Grand potential of free fermions on the Shastry–Sutherland lattice at T = 1

The infinite Shastry–Sutherland lattice has sites A, B, C and D in each cell (r₁,r₂). The bonds are A–B, A–B(−1,0), A–C, A–C(0,−1), A–D(−1,−1), B–C, B–D, B–D(0,−1), C–D, C–D(−1,0) and their translates, where a bare letter means cell 0. Spinless fermions hop with the one-particle matrix h, whose elements are −1 on every bond, with site energies 2 on A and 0 on B, C, D measured from the chemical potential. With Boltzmann's constant 1, bound W = 1/4 − T ln 2 − Ω, where Ω is the grand potential per site.

Bounds are rounded outwards (lower ones down, upper ones up), and the gaps between them come from the printed numbers.

Over h's eigenvalues ε, Ω = ⟨ε⟩/2 − T⟨ln 2cosh(ε/2T)⟩. So W is the mean of g(x) = ln cosh((1/2)√x) over the spectrum of x = h². As a sum of T ln(1 + x/ν²) over Matsubara frequencies ν, g has derivatives of alternating sign. The absolute entries of h map the site weights (3, 2, 2, 2) to (16, 12, 12, 11), at most 6 times as much, so x ≤ 36.

Summing the squares in a row of hᵏ gives the diagonal of h²ᵏ.
At A, h²: 2² + 5×1² = 9; h⁴: 9² + 3×2² + 12×1² = 105; h⁶: 22² + 4×13² + 9² + 4×3² + 9×2² + 12×1² = 1325; h⁸: 105² + 34² + 2×30² + 4×22² + 4×14² + 4×12² + 8² + 12×4² + 15×2² + 4×1² = 17597.
At B and C, h²: 5×1² = 5; h⁴: 5² + 4×2² + 12×1² = 53; h⁶: 2×13² + 11² + 9² + 7² + 4² + 6×3² + 10×2² + 10×1² = 709; h⁸: 53² + 32² + 3×30² + 2×22² + 20² + 3×18² + 16² + 3×14² + 2×12² + 8×6² + 12×4² + 11×2² + 4×1² = 10533.
At D, h²: 5×1² = 5; h⁴: 5² + 3×2² + 12×1² = 49; h⁶: 2×11² + 3×9² + 3×4² + 8×3² + 7×2² + 8×1² = 641; h⁸: 49² + 34² + 2×30² + 2×20² + 6×18² + 2×16² + 2×14² + 3×8² + 4×6² + 16×4² + 11×2² + 4×1² = 9645.

For k = 0, 1, …, the moments mₖ = ⟨xᵏ⟩ begin 1, 6, 65, 846, 12077, 183566, 2933429, 48904694. The means of (36 − x)xᵏ begin 30, 151, 1494, 18379, 251206, 3674947.

A Gauss, Radau or Lobatto rule replaces the spectrum by a few weighted nodes with the same moments up to order K, fixing none, one or both ends of x's range as nodes. The others are the roots of a polynomial that is orthogonal under the weight which vanishes at those ends. The rule integrates a Hermite interpolant of g, whose remainder has one sign, so rules with a node at 0 give lower bounds and the others upper bounds.
K = 1: Lobatto gives (5/6) g(0) + (1/6) g(36), so W ≥ 0.384.
   Gauss gives g(6), so W ≤ 0.615.
K = 2: Radau gives (29/65) g(0) + (36/65) g(65/6), so W ≥ 0.547.
   Radau gives (900/929) g(151/30) + (29/929) g(36) ≈ 0.513 + 0.072, so W ≤ 0.585.
K = 3: Lobatto gives 0.4094 g(0) + 0.58461 g(1494/151) + 0.005997 g(36) ≈ 0 + 0.5389 + 0.0138, so W ≥ 0.5527.
   Gauss, from the roots of 29x² − 456x + 851, gives 0.6634 g(2.164) + 0.3366 g(13.56) ≈ 0.1653 + 0.3948, so W ≤ 0.5601.
K = 4: Radau, from the roots of 851x² − 17472x + 69289, gives 0.28536 g(0) + 0.49381 g(5.3705) + 0.22083 g(15.161) ≈ 0 + 0.2763 + 0.2813, so W ≥ 0.5576.
   Radau, from the roots of 22019x² − 325776x + 543193, gives 0.62987 g(1.9153) + 0.36899 g(12.880) + 0.001139 g(36) ≈ 0.14011 + 0.41642 + 0.00263, so W ≤ 0.5592.
K = 5: Lobatto, from the roots of 543193x² − 10473880x + 37514123, gives 0.2632 g(0) + 0.48199 g(4.7536) + 0.25456 g(14.528) + 0.0002915 g(36) ≈ 0 + 0.24295 + 0.31426 + 0.00067, so W ≥ 0.55788.
   Gauss, from the roots of 4943x³ − 134062x² + 914701x − 955954, gives 0.513326 g(1.2706) + 0.365596 g(9.0699) + 0.12108 g(16.781) ≈ 0.07755 + 0.31467 + 0.16607, so W ≤ 0.55829.

Gaps are relative to the last row's midpoint, W ≈ 0.558, and K = 9 is skipped.
K | W ≥ | W ≤ | gap/W
6 | 0.55812 | 0.55823 | 0.020%
7 | 0.558138 | 0.558162 | 0.0043%
8 | 0.5581531 | 0.5581589 | 0.0010%
10 | 0.55815476 | 0.55815512 | 6.5×10⁻⁵%
These rules and 20 exact moments took 0.1 s. The high-temperature series begins 3/4 − 65/192 + 47/160 − 205309/645120 ≈ 0.3870. At K = 8, knowing only x ≤ 72 gives W ≤ 0.5581602, and having no ceiling W ≤ 0.5581620, which multiply the gap by 1.2 and 1.5.

The derivatives of ½√x tanh(√x/2T) and of √x alternate too. At K = 10, the first gives the energy −0.6355534 ≤ ⟨H − μN⟩ ≤ −0.6355490 per site, hence for the entropy s = (⟨H − μN⟩ − Ω)/T, 0.3657485 ≤ s ≤ 0.3657534. The second gives −0.824 ≤ Ω ≤ −0.801 at T = 0.